The 3pσ level of FHe¹⁰⁺ at R = 0.4 bohr

An electron in ℝ³ has H = −½Δ − 9/r_A − 2/r_B in atomic units, with A and B fixed 0.4 apart. In ξ = (r_A+r_B)/0.4 and η = (r_B−r_A)/0.4, 3pσ has axial angular momentum m = 0, one node in ξ and one node in η. We enclose the 3pσ eigenvalue E.

Bounds are rounded outwards (lower ones down, upper ones up). Gaps and percentages come from the printed numbers, unless stated otherwise.

At R = 0 the level is the 3p state of charge 11, at −121/18. 2sσ and 3pσ never cross, so at large R they end at −81/8 (n = 2 on A) and −9/2 (n = 3 on A), 3pσ with parabolic numbers n₁ = 1, n₂ = 1.

With E = −(25/2)p², 2r_Ar_B(H−E) splits into
X = −∂(ξ²−1)∂ + p²(ξ²−1) − 4.4ξ on ξ > 1 and Y = −∂(1−η²)∂ + p²(1−η²) − 2.8η on |η| < 1.
Let α be X's second eigenvalue, and β Y's second. Both grow with p, and they cancel at the p of 3pσ. So any p and λ with α ≥ λ ≥ −β prove E ≥ −(25/2)p², and the reverse inequalities prove the reverse.

For a lower bound take p = 0.75 and λ = −2.75, and put ν = 4.4/2p = 44/15 and x = 1.5(ξ−1). Expand in Laguerre functions, f = e^(−x/2) Σ cₖLₖ(x). X is the diagonal 3(k+1/2) − ν(ν−1) − 4.4, plus D†D with D = x d/dx + x/2 − 29/15. D†D is a sum of squares that link neighbouring k. Dropping the squares that reach k ≥ 3 can only lower X + 2.75. It leaves a diagonal tail ≥ 3.17 and this form, exact in the proof and rounded here:
−5.821c₀² − 2.821c₁² + 0.1789c₂² + (1.933c₀ + c₁)² + (0.9333c₁ + 2c₂)².
Gaussian elimination, here and below on the exact form, gives the pivots −2.08 (c₀), 0.844 (c₁), 0.0511 (c₂). Each negative one counts an eigenvalue under λ, and with one negative pivot, α ≥ −2.75.

On series Σ (2l+1)uₗPₗ(η) of Legendre polynomials, Y − 2.75 has the form Σ [(2l+1)(l²+l−5.55)uₗ² + 2.8(l+1)(uₗ−uₗ₊₁)² + 0.5625(l+1)(l+2)(uₗ−uₗ₊₂)²/(2l+3)]. Dropping the squares that reach l ≥ 5 leaves a tail ≥ 24.45 and this symmetric 5×5 band matrix:
l | diagonal | to l+1 | to l+2 | pivot
0 | −2.375 | −2.8 | −0.375 | −2.38
1 | −1.575 | −5.6 | −0.675 | 1.73
2 | 17.59 | −8.4 | −0.9643 | 2.24
3 | 65.43 | −11.2 | – | 16.6
4 | 142.2 | – | – | 127
With one negative pivot, β ≥ 2.75 and E ≥ −(25/2)(0.75)² ≥ −7.032.

For an upper bound keep every square, but set the coefficients with k ≥ 3 or l ≥ 5 to zero, which can only raise α and β. At p = 0.745, λ = −2.8 and ν = 440/149, X + 2.8 gives
−5.877c₀² − 2.897c₁² + 0.08269c₂² + (1.953c₀ + c₁)² + (0.9530c₁ + 2c₂)² + (−0.04698c₂)²,
with pivots −2.06 (c₀), 0.860 (c₁), −0.140 (c₂), so α < −2.8. Y − 2.8 gives Σ [(2l+1)(l²+l−5.6)uₗ² + 2.8(l+1)(uₗ−uₗ₊₁)² + 0.555025(l+1)(l+2)(uₗ−uₗ₊₂)²/(2l+3)]:
l | diagonal | to l+1 | to l+2 | pivot
0 | −2.430 | −2.8 | −0.3700 | −2.43
1 | −1.734 | −5.6 | −0.6660 | 1.49
2 | 17.32 | −8.4 | −0.9515 | −0.558
3 | 66.30 | −11.2 | – | 272
4 | 157.3 | – | – | 159
With 2 negative pivots, β < 2.8 and E < −6.937.

Keeping N Laguerre and L Legendre terms, and tuning p, gives these bounds on E. The spreads are the distances between the two bounds on α, and on β, at the true p.
N | L | α spread | β spread | lower | upper | gap/(−E) | time
0 | 0 | – | – | −16.7 | none | – | 5 ms
3 | 3 | 0.0004 | 0.4 | −7.48 | −6.96 | 7.4% | 7 ms
3 | 5 | 0.0004 | 0.0008 | −7.0112 | −7.0097 | 0.021% | 6 ms
4 | 7 | 2×10⁻⁵ | 9×10⁻⁸ | −7.010092 | −7.010060 | 0.00046% | 7 ms
5 | 7 | 3×10⁻⁶ | 9×10⁻⁸ | −7.0100826 | −7.0100787 | 5.6×10⁻⁵% | 6 ms
6 | 7 | 5×10⁻⁷ | 9×10⁻⁸ | −7.01008140 | −7.01008068 | 1.0×10⁻⁵% | 6 ms
8 | 9 | 2×10⁻⁸ | <10⁻¹¹ | −7.010081064 | −7.010081034 | 4.3×10⁻⁷% | 7 ms
The first row, with no squares, solves 6p + 2.2/p − 4.84/p² = 5.2. With long cuts but one whole group of squares omitted, the bound is −12.7 without 2.8(1−η) (81% too low), −9.67 without D†D (38% too low) and −7.46 without p²(1−η²) (6.4% too low).

Uncertified, the eigenfunctions of X and Y for 3pσ have ⟨ξ⟩ = 2.550, ⟨ξ²⟩ = 10.23, ⟨η⟩ = −0.214 and ⟨η²⟩ = 0.435. So ⟨1/r_A⟩ = 5(2.550 − 0.214)/(10.23 − 0.435) = 1.19, ⟨1/r_B⟩ = 5(2.550 + 0.214)/(10.23 − 0.435) = 1.41. Their unrounded values give ⟨−½Δ⟩ = 6.54 and, by the virial theorem, dE/dR = 1.2.

Going through the united atom's n = 3 shell, cuts that reach a gap of 0.01% before rounding give:
level | ξ, η nodes | p | N | L | E
3sσ | 2, 0 | 0.69 | 5 | 5 | [−5.9666, −5.9660]
3pσ | 1, 1 | 0.75 | 3 | 6 | [−7.0103, −7.0097]
3pπ | 1, 0 | 0.71 | 5 | 5 | [−6.2947, −6.2945]
3dσ | 0, 2 | 0.75 | 3 | 6 | [−7.0305, −7.0301]
3dπ | 0, 1 | 0.74 | 4 | 5 | [−6.7928, −6.7925]
3dδ | 0, 0 | 0.72 | 2 | 4 | [−6.5208, −6.5204]
This proves 3dσ < 3pσ < 3dπ < 3dδ < 3pπ < 3sσ.